Going beyond T2′ by ruling out fractions of an electron

Example 1: the cation CNOS₂⁺ (SMILES S=N[C+]1OS1) with its S1–N bond stretched to 3.10 Å, in the valence orbitals of 6-31G

The cation CNOS₂⁺ (SMILES S=N[C+]1OS1, with its heavy atoms numbered from the left), with its S1–N bond stretched from 1.51 to 3.10 Å. Its nuclei are fixed at these points, in Å:
S1 −0.299 −3.45 0
N 0.167 −0.386 0
C 0.28 0.84 0
O 1.173 1.806 0
S5 −0.466 2.401 0
We keep 26 electrons in 20 localized RHF/6-31G valence orbitals, freeze 26 core electrons and leave out everything beyond the span of the intrinsic atomic orbitals (built on a minimal ANO-RCC basis). They are 13 filled and 7 empty valence.

H is the Hamiltonian in these orbitals, defined by its integrals rounded to doubles, and E₀ is its lowest singlet energy, in this finite basis and not the continuum. Energies are in millihartree, measured from the Hartree–Fock energy, rounded to −961.38572 hartree. Hartree–Fock means the solution that our iterations reach, which need not be the lowest. Bounds are proved, rounding errors included, and other numbers are only computed. The bounds are rounded outwards, and the windows between them come from the printed numbers, as do percentages. A solve can stop short of its optimum, usually by under 0.1 millihartree, so two solves of the same program can differ slightly.

A lower bound L comes from a semidefinite program that writes H − L as a sum of squares, plus terms that vanish at this electron number and spin. The P, Q and G conditions supply the squares O†O in which O is a sum of terms a_p a_q (P), of terms a†_p a†_q (Q), or of terms a†_p a_q and a constant (G). The T2′ condition supplies (C + u)†(C + u) + (C + v)(C + v)†, whose three-body parts cancel. Here C is a sum of cubic terms a†_p a_q a_r, and u and v are sums of single annihilators. We use the doublet part of T2′, in which C has spin ½ and is a sum of terms E_pq a_r, where E_pq = a†_p↑ a_q↑ + a†_p↓ a_q↓. The dual program minimizes the energy over one- and two-electron density matrices that give the vanishing terms a zero mean and no allowed square a negative one. No real state need have these relaxed density matrices.

An upper bound comes from a trial state, for which we try two or more choices of orbitals and starting point, suggested by a rough solve with T2′, and keep the most promising. Apart from the bound, we compute the state's second-order perturbation correction, from a random sample of its terms if there are too many to sum. After the rough solve, each solve starts near the trial state's density matrices or from an earlier solution, so a relaxed value that hardly affects the lower bound can stay too close to the trial state's.

A selected-CI trial state of about 1 million determinants in natural orbitals gives E₀ ≤ −322.7, and second-order perturbation theory would lower its energy by 4.3. P, Q and G give E₀ ≥ −466.2, so the window between the bounds is 143.5 wide. Adding T2′ gives E₀ ≥ −374.7, a window of 52.0. The rest of T2′, and the T1 condition, whose C is a sum of terms a_p a_q a_r, would together add 3.4.

To see what the relaxed density matrices of T2′ still get wrong, we recombine the orbitals into orthonormal ones that each lie on one atom. An arrow gives the neighbour that a hybrid points to.
number | orbital | occupation in the trial state | relaxed
1 | s(S1) | 2.00 | 2.00
2 | pz(S1) | 2.00 | 1.38
3 | p(S1) | 1.00 | 1.25
4 | sp(N) | 1.96 | 1.95
5 | sp(N→C) | 1.06 | 1.06
6 | sp(C→N) | 0.96 | 0.96
7 | pz(N) | 1.05 | 1.08
8 | pz(C) | 1.07 | 1.04
9 | sp(C→O) | 0.80 | 0.81
10 | sp(O→C) | 1.24 | 1.22
11 | sp(C→S5) | 0.98 | 1.02
12 | p(S5→C) | 1.15 | 1.08
13 | s(O) | 1.97 | 1.97
14 | pz(O) | 1.73 | 1.70
15 | p(O→S5) | 1.22 | 1.29
16 | p(S5→O) | 0.81 | 0.85
17 | s(S5) | 1.98 | 1.97
18 | pz(S5) | 1.15 | 1.40
19 | p′(S1) | 1.00 | 1.03
20 | p(N) | 0.87 | 0.92

The number N_A of electrons in any set A of these orbitals has integer eigenvalues, so (N_A − k)(N_A − k − 1) ≥ 0 for every integer k. If N_A has the mean k + f, with 0 ≤ f < 1, this says that its variance is at least f(1 − f). That is a condition on the two-electron density matrix, but P, Q, G and T2′ don't always imply it. Where it fails, we let X be the sum of the most violated of these operators, and bound H − μX, which lies below H for μ ≥ 0. The bound is concave in μ, and its slope is minus the relaxed mean of X. So the first slope limits the gain, and the best μ is where that mean changes sign. We round the largest possible gains up.

Each of up to four rounds tests one or more sets that hold all the orbitals of an atom or a fragment. Later rounds skip those that were far from violated, but always keep the tightest. Each round also runs a local search over all sets from 300 random starts, but we list and use the set that this finds only if it is violated by at least 0.01, and by 15% more than the others. We start at the μ whose largest possible gain is about 45% of the distance from the bound to the trial energy with its second-order correction, and choose up to five more from the results so far and the distance that is left.

Round 1.
set | mean and variance in the trial state | relaxed | relaxed variance − f(1 − f)
A1 = {1–3, 19}, on S1 | 5.997, 0.012 | 5.660, 0.012 | 0.012 − 0.660·0.340 = −0.212
A2 = {4, 5, 7, 20}, on N | 4.941, 0.741 | 5.014, 0.694 | 0.694 − 0.014·0.986 = 0.680
A3 = {6, 8, 9, 11}, on C | 3.816, 1.318 | 3.831, 1.261 | 1.261 − 0.831·0.169 = 1.121
A4 = {10, 13–15}, on O | 6.155, 0.717 | 6.187, 0.667 | 0.667 − 0.187·0.813 = 0.515
A5 = {12, 16–18}, on S5 | 5.090, 0.671 | 5.309, 0.612 | 0.612 − 0.309·0.691 = 0.398
Take X = (N_A1 − 5)(N_A1 − 6), whose relaxed mean is −0.212.
μ | largest possible gain | E₀ ≥ | gain | relaxed mean of N_A1 | of X
100 | 21.2 | −355.5 | 19.2 | 5.74 | −0.164
200 | 42.4 | −347.6 | 27.1 | 5.99 | 0.114
170 | 36.1 | −347.1 | 27.6 | 5.87 | −0.048
190 | 40.3 | −346.9 | 27.8 | 5.94 | 0.038
We keep μ = 190, which leaves a window of 24.2.

Round 2, keeping what we have subtracted so far.
set | mean and variance in the trial state | relaxed | relaxed variance − f(1 − f)
A1 | 5.997, 0.012 | 5.937, 0.097 | 0.097 − 0.937·0.063 = 0.038
A6 = {1–4, 19}, found by a search | 7.953, 0.055 | 7.819, 0.077 | 0.077 − 0.819·0.181 = −0.071
Take X = (N_A6 − 7)(N_A6 − 8), whose relaxed mean is −0.071.
μ | largest possible gain | E₀ ≥ | gain | relaxed mean of N_A6 | of X
130 | 9.3 | −1070.7 | −723.8 | 2.22 | 28.671
100 | 7.1 | −614.9 | −268.0 | 9.67 | 6.538
58 | 4.2 | −375.7 | −28.8 | 9.17 | 3.779
49 | 3.5 | −355.6 | −8.7 | 8.38 | 1.218
39 | 2.8 | −348.5 | −1.6 | 8.06 | 0.373
29 | 2.1 | −346.4 | 0.5 | 7.93 | 0.091
We keep μ = 29, which leaves a window of 23.7.

Round 3, keeping what we have subtracted so far.
set | mean and variance in the trial state | relaxed | relaxed variance − f(1 − f)
A1 | 5.997, 0.012 | 6.049, 0.136 | 0.136 − 0.049·0.951 = 0.089
Too little violation is left in these sets to be worth another round.

So the best try gives −346.4 ≤ E₀ ≤ −322.7, and these inequalities have closed 54% of the window that T2′ left.

Example 2: the sulfite ion with its O1–S, S–O3 and S–O4 bonds stretched to 2.80 Å, in the valence orbitals of 6-31G

The definitions and methods carry over from above, with every symbol now referring to this example.

The sulfite ion (O₃S²⁻, SMILES O=S([O-])[O-], with its heavy atoms numbered from the left), with its O1–S, S–O3 and S–O4 bonds stretched from 1.56 to 2.80 Å. Its nuclei are fixed at these points, in Å:
O1 −1.311 −0.393 −2.271
S 0 0.59 0
O3 −1.311 −0.393 2.271
O4 2.622 −0.393 0
We keep 26 electrons in 16 localized RHF/6-31G valence orbitals, freeze 16 core electrons and leave out everything beyond the span of the intrinsic atomic orbitals (built on a minimal ANO-RCC basis). They are 13 filled and 3 empty valence.

Energies are in millihartree, measured from the Hartree–Fock energy, rounded to −621.39237 hartree.

A selected-CI trial state of about 33,000 determinants in localized orbitals gives E₀ ≤ −201.2, and second-order perturbation theory would lower its energy by 0.02. P, Q and G give E₀ ≥ −328.6, so the window between the bounds is 127.4 wide. Adding T2′ gives E₀ ≥ −312.7, a window of 111.5. The rest of T2′, and the T1 condition, whose C is a sum of terms a_p a_q a_r, would together add 0.1.

To see what the relaxed density matrices of T2′ still get wrong, we recombine the orbitals into orthonormal ones that each lie on one atom.
number | orbital | occupation in the trial state | relaxed
1 | s(O1) | 2.00 | 2.00
2 | p(O1) | 1.02 | 1.58
3 | p′(O1) | 2.00 | 1.65
4 | s(S) | 1.98 | 1.99
5 | p(S) | 1.86 | 1.90
6 | pz(S) | 1.51 | 1.37
7 | p(S→O4) | 1.52 | 1.37
8 | p(O4→S) | 1.35 | 1.23
9 | s(O3) | 2.00 | 2.00
10 | p(O3) | 2.00 | 1.53
11 | p′(O3) | 1.08 | 1.69
12 | s(O4) | 2.00 | 2.00
13 | p(O4) | 1.02 | 1.58
14 | pz(O4) | 2.00 | 1.65
15 | p(O1→S) | 1.35 | 1.23
16 | p(O3→S) | 1.32 | 1.23

Round 1.
set | mean and variance in the trial state | relaxed | relaxed variance − f(1 − f)
A1 = {1–3, 15}, on O1 | 6.366, 0.234 | 6.458, 0.053 | 0.053 − 0.458·0.542 = −0.195
A2 = {4–7}, on S | 6.874, 0.456 | 6.628, 0.143 | 0.143 − 0.628·0.372 = −0.091
A3 = {9–11, 16}, on O3 | 6.393, 0.243 | 6.457, 0.058 | 0.058 − 0.457·0.543 = −0.190
A4 = {8, 12–14}, on O4 | 6.367, 0.235 | 6.457, 0.054 | 0.054 − 0.457·0.543 = −0.194
Take X = (N_A1 − 6)(N_A1 − 7) + (N_A3 − 6)(N_A3 − 7) + (N_A4 − 6)(N_A4 − 7), whose relaxed mean is −0.579.
μ | largest possible gain | E₀ ≥ | gain | relaxed mean of N_A1, N_A3, N_A4 | of X
86 | 49.8 | −266.0 | 46.7 | 6.45, 6.45, 6.45 | −0.491
170 | 98.5 | −232.1 | 80.6 | 6.45, 6.45, 6.45 | −0.283
260 | 150.6 | −233.5 | 79.2 | 6.47, 6.46, 6.46 | 0.897
240 | 139.0 | −225.6 | 87.1 | 6.45, 6.45, 6.46 | 0.179
210 | 121.6 | −224.5 | 88.2 | 6.45, 6.45, 6.45 | −0.078
230 | 133.2 | −224.4 | 88.3 | 6.45, 6.45, 6.45 | 0.077
We keep μ = 230, which leaves a window of 23.2.

Round 2, keeping what we have subtracted so far.
set | mean and variance in the trial state | relaxed | relaxed variance − f(1 − f)
A1 | 6.366, 0.234 | 6.451, 0.274 | 0.274 − 0.451·0.549 = 0.026
A2 | 6.874, 0.456 | 6.646, 0.428 | 0.428 − 0.646·0.354 = 0.199
A3 | 6.393, 0.243 | 6.451, 0.273 | 0.273 − 0.451·0.549 = 0.025
A4 | 6.367, 0.235 | 6.452, 0.274 | 0.274 − 0.452·0.548 = 0.026
Too little violation is left in these sets to be worth another round.

So the best try gives −224.4 ≤ E₀ ≤ −201.2, and these inequalities have closed 79% of the window that T2′ left.

Example 3: FeCN⁻ with its Fe–C bond stretched to 4.75 Å (singlet), in the valence orbitals of 6-31G

The definitions and methods carry over from above, with every symbol now referring to this example.

FeCN⁻, with its Fe–C bond stretched from 1.92 to 4.75 Å. Its nuclei are fixed at these points, in Å:
Fe 0 0 −1.793
C 0 0 2.957
N 0 0 4.127
We keep 18 electrons in 14 localized RHF/6-31G valence orbitals, freeze 22 core electrons and leave out everything beyond the span of the intrinsic atomic orbitals (built on a minimal ANO-RCC basis, with no 4p shell on Fe). They are 9 filled and 5 empty valence.

Energies are in millihartree, measured from the Hartree–Fock energy, rounded to −1354.32284 hartree.

A selected-CI trial state of about 33,000 determinants in localized orbitals gives E₀ ≤ −151.7, and second-order perturbation theory would lower its energy by less than 0.01. P, Q and G give E₀ ≥ −257.3, so the window between the bounds is 105.6 wide. Adding T2′ gives E₀ ≥ −178.8, a window of 27.1. The rest of T2′, and the T1 condition, whose C is a sum of terms a_p a_q a_r, would together add 1.0.

To see what the relaxed density matrices of T2′ still get wrong, we recombine the orbitals into orthonormal ones that each lie on one atom.
number | orbital | occupation in the trial state | relaxed
1 | dx²−y²(Fe) | 1.03 | 1.25
2 | dyz(Fe) | 1.77 | 1.25
3 | dxz(Fe) | 1.77 | 1.25
4 | s(Fe) | 2.00 | 2.00
5 | sp(C) | 1.99 | 1.90
6 | sp(C→N) | 0.86 | 0.86
7 | sp(N→C) | 1.14 | 1.14
8 | px(C) | 0.84 | 0.84
9 | px(N) | 1.17 | 1.16
10 | py(C) | 0.84 | 0.84
11 | py(N) | 1.17 | 1.16
12 | sp(N) | 1.99 | 1.97
13 | dxy(Fe) | 1.03 | 1.20
14 | dz²(Fe) | 0.41 | 1.18

Round 1.
set | mean and variance in the trial state | relaxed | relaxed variance − f(1 − f)
A1 = {1–4, 13, 14}, on Fe | 8.000, 0.000 | 8.133, 0.002 | 0.002 − 0.133·0.867 = −0.113
A2 = {5, 6, 8, 10}, on C | 4.523, 0.846 | 4.437, 0.824 | 0.824 − 0.437·0.563 = 0.578
A3 = {7, 9, 11, 12}, on N | 5.477, 0.846 | 5.431, 0.821 | 0.821 − 0.431·0.569 = 0.576
Take X = (N_A1 − 8)(N_A1 − 9), whose relaxed mean is −0.113.
μ | largest possible gain | E₀ ≥ | gain | relaxed mean of N_A1 | of X
110 | 12.5 | −170.7 | 8.1 | 8.03 | −0.026
160 | 18.1 | −170.2 | 8.6 | 8.00 | 0.000
180 | 20.4 | −170.3 | 8.5 | 8.00 | 0.009
We keep μ = 160, which leaves a window of 18.5.

Round 2, keeping what we have subtracted so far.
set | mean and variance in the trial state | relaxed | relaxed variance − f(1 − f)
A1 | 8.000, 0.000 | 8.004, 0.004 | 0.004 − 0.004·0.996 = 0.000
A4 = {1–3, 13, 14}, found by a search | 6.000, 0.000 | 6.024, 0.004 | 0.004 − 0.024·0.976 = −0.019
Take X = (N_A4 − 6)(N_A4 − 7), whose relaxed mean is −0.019.
μ | largest possible gain | E₀ ≥ | gain | relaxed mean of N_A4 | of X
430 | 8.2 | −1244.2 | −1074.0 | 10.00 | 11.999
340 | 6.5 | −242.1 | −71.9 | 7.95 | 5.136
310 | 5.9 | −177.6 | −7.4 | 6.10 | 0.665
280 | 5.4 | −171.0 | −0.8 | 5.97 | 0.032
160 | 3.1 | −169.8 | 0.4 | 6.00 | 0.002
37 | 0.8 | −169.9 | 0.3 | 6.00 | −0.004
We keep μ = 160, which leaves a window of 18.1.

Round 3, keeping what we have subtracted so far.
set | mean and variance in the trial state | relaxed | relaxed variance − f(1 − f)
A1 | 8.000, 0.000 | 7.997, 0.000 | 0.000 − 0.997·0.003 = −0.003
Too little violation is left in these sets to be worth another round.

So the best try gives −169.8 ≤ E₀ ≤ −151.7, and these inequalities have closed 33% of the window that T2′ left.

Example 4: the molecule CHFO₂ (SMILES O=COF) with its O1–C bond stretched to 2.70 Å, in the valence orbitals of 6-31G

The definitions and methods carry over from above, with every symbol now referring to this example.

The molecule CHFO₂ (SMILES O=COF, with its heavy atoms numbered from the left), with its O1–C bond stretched from 1.18 to 2.70 Å. Its nuclei are fixed at these points, in Å:
O1 −1.584 −1.974 0
C 0.722 −0.57 0
O3 0.984 0.714 0
F −0.143 1.609 0
H 1.76 −0.985 0
We keep 24 electrons in 17 localized RHF/6-31G valence orbitals, freeze 8 core electrons and leave out everything beyond the span of the intrinsic atomic orbitals (built on a minimal ANO-RCC basis). They are 12 filled and 5 empty valence.

Energies are in millihartree, measured from the Hartree–Fock energy, rounded to −287.09494 hartree.

A selected-CI trial state of about 1 million determinants in localized orbitals gives E₀ ≤ −200.8, and second-order perturbation theory would lower its energy by less than 0.01. P, Q and G give E₀ ≥ −280.4, so the window between the bounds is 79.6 wide. Adding T2′ gives E₀ ≥ −223.2, a window of 22.4. The rest of T2′, and the T1 condition, whose C is a sum of terms a_p a_q a_r, would together add 4.5.

To see what the relaxed density matrices of T2′ still get wrong, we recombine the orbitals into orthonormal ones that each lie on one atom.
number | orbital | occupation in the trial state | relaxed
1 | s(O1) | 2.00 | 2.00
2 | pz(O1) | 1.10 | 1.23
3 | p(O1) | 1.98 | 1.85
4 | sp(C) | 1.17 | 1.27
5 | sp(C→O3) | 0.69 | 0.70
6 | sp(O3→C) | 1.30 | 1.31
7 | sp(C→H) | 1.06 | 1.07
8 | s(H) | 0.85 | 0.84
9 | sp(O3) | 1.95 | 1.94
10 | pz(O3) | 1.84 | 1.68
11 | p(O3→F) | 0.95 | 1.07
12 | p(F→O3) | 1.12 | 1.13
13 | s(F) | 1.99 | 1.99
14 | p(F) | 2.00 | 1.99
15 | pz(F) | 1.99 | 1.97
16 | p′(O1) | 0.94 | 1.08
17 | pz(C) | 1.05 | 0.87

Round 1.
set | mean and variance in the trial state | relaxed | relaxed variance − f(1 − f)
A1 = {1–3, 16}, on O1 | 6.027, 0.044 | 6.158, 0.034 | 0.034 − 0.158·0.842 = −0.099
A2 = {4, 5, 7, 17}, on C | 3.979, 0.862 | 3.915, 0.852 | 0.852 − 0.915·0.085 = 0.774
A3 = {6, 9–11}, on O3 | 6.046, 0.722 | 6.002, 0.706 | 0.706 − 0.002·0.998 = 0.704
A4 = {12–15}, on F | 7.097, 0.314 | 7.084, 0.293 | 0.293 − 0.084·0.916 = 0.216
Take X = (N_A1 − 6)(N_A1 − 7), whose relaxed mean is −0.099.
μ | largest possible gain | E₀ ≥ | gain | relaxed mean of N_A1 | of X
100 | 9.9 | −217.4 | 5.8 | 6.06 | −0.006
120 | 11.9 | −217.6 | 5.6 | 6.03 | 0.031
We keep μ = 100, which leaves a window of 16.6.

Round 2, keeping what we have subtracted so far.
set | mean and variance in the trial state | relaxed | relaxed variance − f(1 − f)
A1 | 6.027, 0.044 | 6.056, 0.047 | 0.047 − 0.056·0.944 = −0.006
A4 | 7.097, 0.314 | 7.100, 0.294 | 0.294 − 0.100·0.900 = 0.204
A5 = {10, 15, 17}, found by a search | 4.880, 0.113 | 4.590, 0.204 | 0.204 − 0.590·0.410 = −0.038
Take X = (N_A5 − 4)(N_A5 − 5), whose relaxed mean is −0.038.
μ | largest possible gain | E₀ ≥ | gain | relaxed mean of N_A5 | of X
200 | 7.6 | −2133.5 | −1916.1 | 0.01 | 19.919
100 | 3.8 | −407.3 | −189.9 | 1.76 | 8.267
77 | 3.0 | −251.8 | −34.4 | 3.08 | 3.263
66 | 2.6 | −229.1 | −11.7 | 3.90 | 1.258
55 | 2.1 | −221.0 | −3.6 | 4.39 | 0.398
42 | 1.6 | −218.1 | −0.7 | 4.56 | 0.115
No try gains enough to keep, so we stop.
The best μ is smaller than any of these, and could gain at most 1.6.

So the best try gives −217.4 ≤ E₀ ≤ −200.8, and these inequalities have closed 26% of the window that T2′ left.

Example 5: the cation CH₄NO₂⁺ (SMILES O[NH+]1CO1) with its O1–N bond stretched to 2.75 Å, in STO-3G

The definitions and methods carry over from above, with every symbol now referring to this example.

The cation CH₄NO₂⁺ (SMILES O[NH+]1CO1, with its heavy atoms numbered from the left), with its O1–N bond stretched from 1.33 to 2.75 Å. Its nuclei are fixed at these points, in Å:
O1 0.486 −0.269 2.352
N −0.578 0.096 −0.157
C −0.089 −0.532 −1.339
O4 0.102 0.824 −1.08
H5 1.466 −0.263 2.375
H6 −1.582 0.314 −0.049
H7 0.784 −1.179 −1.246
H8 −0.796 −0.791 −2.127
We keep 24 electrons in 20 localized RHF/STO-3G orbitals, and freeze 8 core electrons. They are 12 filled and 8 empty valence.

Energies are in millihartree, measured from the Hartree–Fock energy, rounded to −240.58218 hartree.

A selected-CI trial state of about 1 million determinants in localized orbitals gives E₀ ≤ −382.5, and second-order perturbation theory would lower its energy by 0.90. P, Q and G give E₀ ≥ −497.6, so the window between the bounds is 115.1 wide. Adding T2′ gives E₀ ≥ −413.8, a window of 31.3. The rest of T2′, and the T1 condition, whose C is a sum of terms a_p a_q a_r, would together add 9.9.

To see what the relaxed density matrices of T2′ still get wrong, we recombine the orbitals into orthonormal ones that each lie on one atom.
number | orbital | occupation in the trial state | relaxed
1 | s(O1) | 1.99 | 1.99
2 | p(O1) | 1.00 | 1.40
3 | sp(O1→H5) | 1.20 | 1.25
4 | s(H5) | 0.81 | 0.76
5 | sp(N) | 1.50 | 1.62
6 | sp(N→C) | 1.18 | 1.15
7 | sp(C→N) | 0.82 | 0.85
8 | sp(N→O4) | 0.93 | 0.93
9 | sp(O4→N) | 1.05 | 1.07
10 | sp(N→H6) | 1.25 | 1.24
11 | s(H6) | 0.71 | 0.75
12 | sp(C→O4) | 0.75 | 0.78
13 | sp(O4→C) | 1.25 | 1.24
14 | sp(C→H7) | 1.19 | 1.17
15 | s(H7) | 0.82 | 0.84
16 | sp(C→H8) | 1.19 | 1.17
17 | s(H8) | 0.83 | 0.85
18 | s(O4) | 1.99 | 1.98
19 | p(O4) | 1.55 | 1.60
20 | p(O1→N) | 1.99 | 1.37

Round 1.
set | mean and variance in the trial state | relaxed | relaxed variance − f(1 − f)
A1 = {1–4, 20}, on O1 and H5 | 6.993, 0.007 | 6.767, 0.007 | 0.007 − 0.767·0.233 = −0.172
A2 = {1–3, 20}, on O1 | 6.184, 0.388 | 6.011, 0.381 | 0.381 − 0.011·0.989 = 0.370
A3 = {5, 6, 8, 10}, on N | 4.853, 1.055 | 4.943, 1.020 | 1.020 − 0.943·0.057 = 0.966
A4 = {7, 12, 14, 16}, on C | 3.940, 1.347 | 3.966, 1.319 | 1.319 − 0.966·0.034 = 1.286
A5 = {9, 13, 18, 19}, on O4 | 5.846, 0.739 | 5.886, 0.708 | 0.708 − 0.886·0.114 = 0.607
Take X = (N_A1 − 6)(N_A1 − 7), whose relaxed mean is −0.172.
μ | largest possible gain | E₀ ≥ | gain | relaxed mean of N_A1 | of X
80 | 13.8 | −401.5 | 12.3 | 6.83 | −0.130
160 | 27.6 | −393.0 | 20.8 | 6.90 | −0.074
260 | 44.8 | −390.2 | 23.6 | 7.00 | 0.032
220 | 37.9 | −390.0 | 23.8 | 6.95 | −0.024
240 | 41.3 | −389.9 | 23.9 | 6.98 | 0.007
We keep μ = 240, which leaves a window of 7.4.

Round 2, keeping what we have subtracted so far.
set | mean and variance in the trial state | relaxed | relaxed variance − f(1 − f)
A1 | 6.993, 0.007 | 6.981, 0.025 | 0.025 − 0.981·0.019 = 0.006
Too little violation is left in these sets to be worth another round.

So the best try gives −389.9 ≤ E₀ ≤ −382.5, and these inequalities have closed 76% of the window that T2′ left.

Example 6: the cation CH₃S⁺ (SMILES [CH2+]S) with its C–S bond stretched to 3.70 Å, in 6-31G

The definitions and methods carry over from above, with every symbol now referring to this example.

The cation CH₃S⁺ (SMILES [CH2+]S), with its C–S bond stretched from 1.62 to 3.70 Å. Its nuclei are fixed at these points, in Å:
C −0.132 −2.476 0
S 0.141 1.213 0
H3 −1.063 −3.03 0
H4 0.782 −3.061 0
H5 −1.182 1.535 0
We keep 12 electrons in 22 localized RHF/6-31G orbitals, and freeze 12 core electrons. They are 6 filled, 5 empty valence and 11 outer.

Energies are in millihartree, measured from the Hartree–Fock energy, rounded to −436.51164 hartree.

A selected-CI trial state of about 1 million determinants in localized orbitals gives E₀ ≤ −212.3, and second-order perturbation theory would lower its energy by 0.24. P, Q and G give E₀ ≥ −293.3, so the window between the bounds is 81.0 wide. Adding T2′ gives E₀ ≥ −249.2, a window of 36.9. The rest of T2′, and the T1 condition, whose C is a sum of terms a_p a_q a_r, would together add 3.3.

To see what the relaxed density matrices of T2′ still get wrong, we recombine the orbitals into orthonormal ones that each lie on one atom. Outer orbitals lie beyond the valence shells.
number | orbital | occupation in the trial state | relaxed
1 | sp(C→S) | 1.02 | 1.08
2 | p(S→C) | 1.05 | 1.21
3 | sp(C→H3) | 1.10 | 1.14
4 | s(H3) | 0.84 | 0.81
5 | sp(C→H4) | 1.11 | 1.14
6 | s(H4) | 0.84 | 0.80
7 | s(S) | 1.99 | 1.98
8 | pz(S) | 1.03 | 1.23
9 | sp(S→H5) | 1.18 | 1.15
10 | s(H5) | 0.82 | 0.85
11 | pz(C) | 0.96 | 0.56
12–15 | outer(C) | 0.03 | 0.02
16–19 | outer(S) | 0.03 | 0.03
20 | outer(H3) | 0.00 | 0.00
21 | outer(H4) | 0.00 | 0.00
22 | outer(H5) | 0.00 | 0.00

Round 1.
set | mean and variance in the trial state | relaxed | relaxed variance − f(1 − f)
A1 = {2, 7–10, 16–19, 22}, on S and H5 | 6.098, 0.095 | 6.448, 0.021 | 0.021 − 0.448·0.552 = −0.226
A2 = {1, 3, 5, 11–15}, on C | 4.210, 0.836 | 3.939, 0.791 | 0.791 − 0.939·0.061 = 0.734
A3 = {2, 7–9, 16–19}, on S | 5.280, 0.467 | 5.599, 0.407 | 0.407 − 0.599·0.401 = 0.167
Take X = (N_A1 − 6)(N_A1 − 7), whose relaxed mean is −0.226.
μ | largest possible gain | E₀ ≥ | gain | relaxed mean of N_A1 | of X
73 | 16.5 | −233.2 | 16.0 | 6.42 | −0.205
150 | 33.9 | −219.8 | 29.4 | 6.30 | −0.106
200 | 45.2 | −218.5 | 30.7 | 6.19 | 0.049
170 | 38.5 | −218.3 | 30.9 | 6.23 | −0.034
190 | 43.0 | −218.2 | 31.0 | 6.20 | 0.025
We keep μ = 190, which leaves a window of 5.9.

Round 2, keeping what we have subtracted so far.
set | mean and variance in the trial state | relaxed | relaxed variance − f(1 − f)
A1 | 6.098, 0.095 | 6.199, 0.184 | 0.184 − 0.199·0.801 = 0.025
A3 | 5.280, 0.467 | 5.373, 0.541 | 0.541 − 0.373·0.627 = 0.307
Too little violation is left in these sets to be worth another round.

So the best try gives −218.2 ≤ E₀ ≤ −212.3, and these inequalities have closed 84% of the window that T2′ left.